A particle in a polyomino of 16 squares

· · A · · ·
· B C · · ·
· D E F G H
I J K L M ·
N · · · · ·
O P · · · ·

A to P are unit squares. Bound the lowest eigenvalue λ of the continuum −∇² in the lettered region, with ψ = 0 on its walls. How much does λ rise when one square is removed?

Bounds, including those on each rise, are rounded outwards (lower ones down, upper ones up). Gaps and rises come from the printed bounds.

Enlarging the region lowers λ, so the enclosing 6×6 box gives λ ≥ π²(1/36 + 1/36) ≥ 0.5483. Rounding it into a disc of the same area 16 also lowers it (Faber–Krahn), so λ ≥ 2.4048²π/16 ≥ 1.135. Along a wall-to-wall chord of length ℓ, the kinetic energy is at least π²/ℓ² per unit probability. Summed over the axis-parallel chords through a point, 1/ℓ² is 1/25 + 1/16 = 41/400 in E and K; 1/25 + 1/9 = 34/225 in D, I and J; 1/25 + 1/4 = 29/100 in F, G, L and M; 1/16 + 1/4 = 5/16 in C; 1/9 + 1/4 = 13/36 in B and O; 1/25 + 1 = 26/25 in H; and no less in A, N and P. So λ ≥ 41π²/400 ≥ 1.011.

The inscribed 4×2 rectangle DEFGJKLM gives λ ≤ 5π²/16 ≤ 3.085. A better trial state mixes the normalized ground states of three rectangles, each extended by zero: u₁ on DEFGJKLM (4×2, level 3.085), u₂ on BCDEJK (2×3, level 3.565) and u₃ on ACEK (1×4, level 10.49). Where they overlap, (∫uᵢuⱼ, ∫∇uᵢ·∇uⱼ) is (0.486, 0.834) for u₁u₂; (0.347, 0.430) for u₁u₃; (0.534, 1.65) for u₂u₃. These are rounded to the safe side, and ψ = 10u₁ + 6u₂ + u₃ has ∫ψ² ≥ 208.668 and ∫|∇ψ|² ≤ 575.81, so λ ≤ 2.760.

Hersch's method gives each shared edge its own number p, and adds p∫ψ² over that edge to the energy on one side and −p∫ψ² on the other, which changes nothing in total. Each square then separates into intervals with these Robin coefficients at their ends (∞ at walls), and λ is at least the lowest square's level. The table gives each interval's two coefficients and its ground state, with rounded constants and coordinates measured within the square, and adds up the exact levels, each rounded down.

square | x ends: ground state | y ends: ground state | level ≥
A | (∞, ∞): sin(πx) | (−2.76, ∞): sinh(2.74(1−y)) | 9.869 − 7.491 = 2.378
B | (∞, −0.58): sin(1.08x) | (−0.57, ∞): sin(1.09(1−y)) | 1.159 + 1.184 = 2.343
C | (0.58, ∞): sin(1.87(1−x)) | (−1.19, 2.76): sinh(1.07(1−y) + 0.41) | 3.501 − 1.153 = 2.348
D | (∞, −0.39): sin(1.27x) | (0.22, 0.57): cos(0.847y − 0.25) | 1.622 + 0.716 = 2.338
E | (0.39, 0.78): cos(1.02x − 0.37) | (0.39, 1.19): cos(1.14y − 0.33) | 1.038 + 1.294 = 2.332
F | (−0.78, 0.9): sinh(0.749(1−x) + 1.2) | (0.22, ∞): sin(1.70(1−y)) | −0.561 + 2.888 = 2.327
G | (−0.9, 2.76): sinh(0.624(1−x) + 0.23) | (0.13, ∞): sin(1.65(1−y)) | −0.389 + 2.720 = 2.331
H | (−2.76, ∞): sinh(2.74(1−x)) | (∞, ∞): sin(πy) | −7.491 + 9.869 = 2.378
I | (∞, −1.96): sinh(1.87x) | (2.74, ∞): sin(2.42(1−y)) | −3.493 + 5.848 = 2.355
J | (1.96, −0.49): sin(0.583x + 0.29) | (∞, −0.22): sin(1.42y) | 0.339 + 2.007 = 2.346
K | (0.49, 0.28): cos(0.845x − 0.53) | (∞, −0.39): sin(1.27y) | 0.714 + 1.622 = 2.336
L | (−0.28, 0.95): sin(0.573(1−x) + 0.54) | (∞, −0.22): sin(1.42y) | 0.328 + 2.007 = 2.335
M | (−0.95, ∞): sin(0.385(1−x)) | (∞, −0.13): sin(1.48y) | 0.148 + 2.200 = 2.348
N | (∞, ∞): sin(πx) | (1.96, −2.74): cosh(2.74y + 0.90) | 9.869 − 7.529 = 2.340
O | (∞, 2.76): sin(2.42x) | (∞, −1.96): sinh(1.87y) | 5.863 − 3.493 = 2.370
P | (−2.76, ∞): sinh(2.74(1−x)) | (∞, ∞): sin(πy) | −7.491 + 9.869 = 2.378

Hence λ ≥ 2.327, set by F. Subdividing tightens this. Each row below uses the optimal p on its grid for the lower bound, and Rayleigh–Ritz with piecewise biquadratic functions for the upper one. Graded parts grow as 1:3:5:… from both ends.

parts per side | numbers p | functions | lower | upper | gap/upper | time
1 | 19 | 39 | 2.336 | 2.515 | 7.1% | 9 ms
2 equal | 102 | 205 | 2.402 | 2.491 | 3.6% | 30 ms
4 equal | 460 | 921 | 2.442 | 2.484 | 1.7% | 50 ms
8 equal | 1944 | 3889 | 2.462 | 2.481 | 0.77% | 0.2 s
8 graded | 1944 | 3889 | 2.4699 | 2.4793 | 0.38% | 0.3 s
16 graded | 7984 | 15969 | 2.4763 | 2.4790 | 0.11% | 1.0 s

The certificate's 2.327 closes 89% of the gap between Faber–Krahn's 1.135 and the upper bound 2.4790.

Removing a square can only raise λ. The same method encloses the new level, here for seven of the squares, favouring the well-occupied ones, beside the (uncertified) probability that each held before. Rises are measured from [2.4763, 2.4790].

removed | probability | lower | upper | rise
B | 3.4% | 2.839 | 2.845 | 14% to 15%
D | 13% | 3.350 | 3.355 | 35% to 36%
E | 31% | 4.497 | 4.505 | 81% to 82%
F | 11% | 3.340 | 3.346 | 34% to 36%
J, which cuts off INOP | 6.1% | 3.121 | 3.131 | 25% to 27%
K | 16% | 4.180 | 4.195 | 68% to 70%
M | 1.6% | 2.621 | 2.628 | 5.7% to 6.2%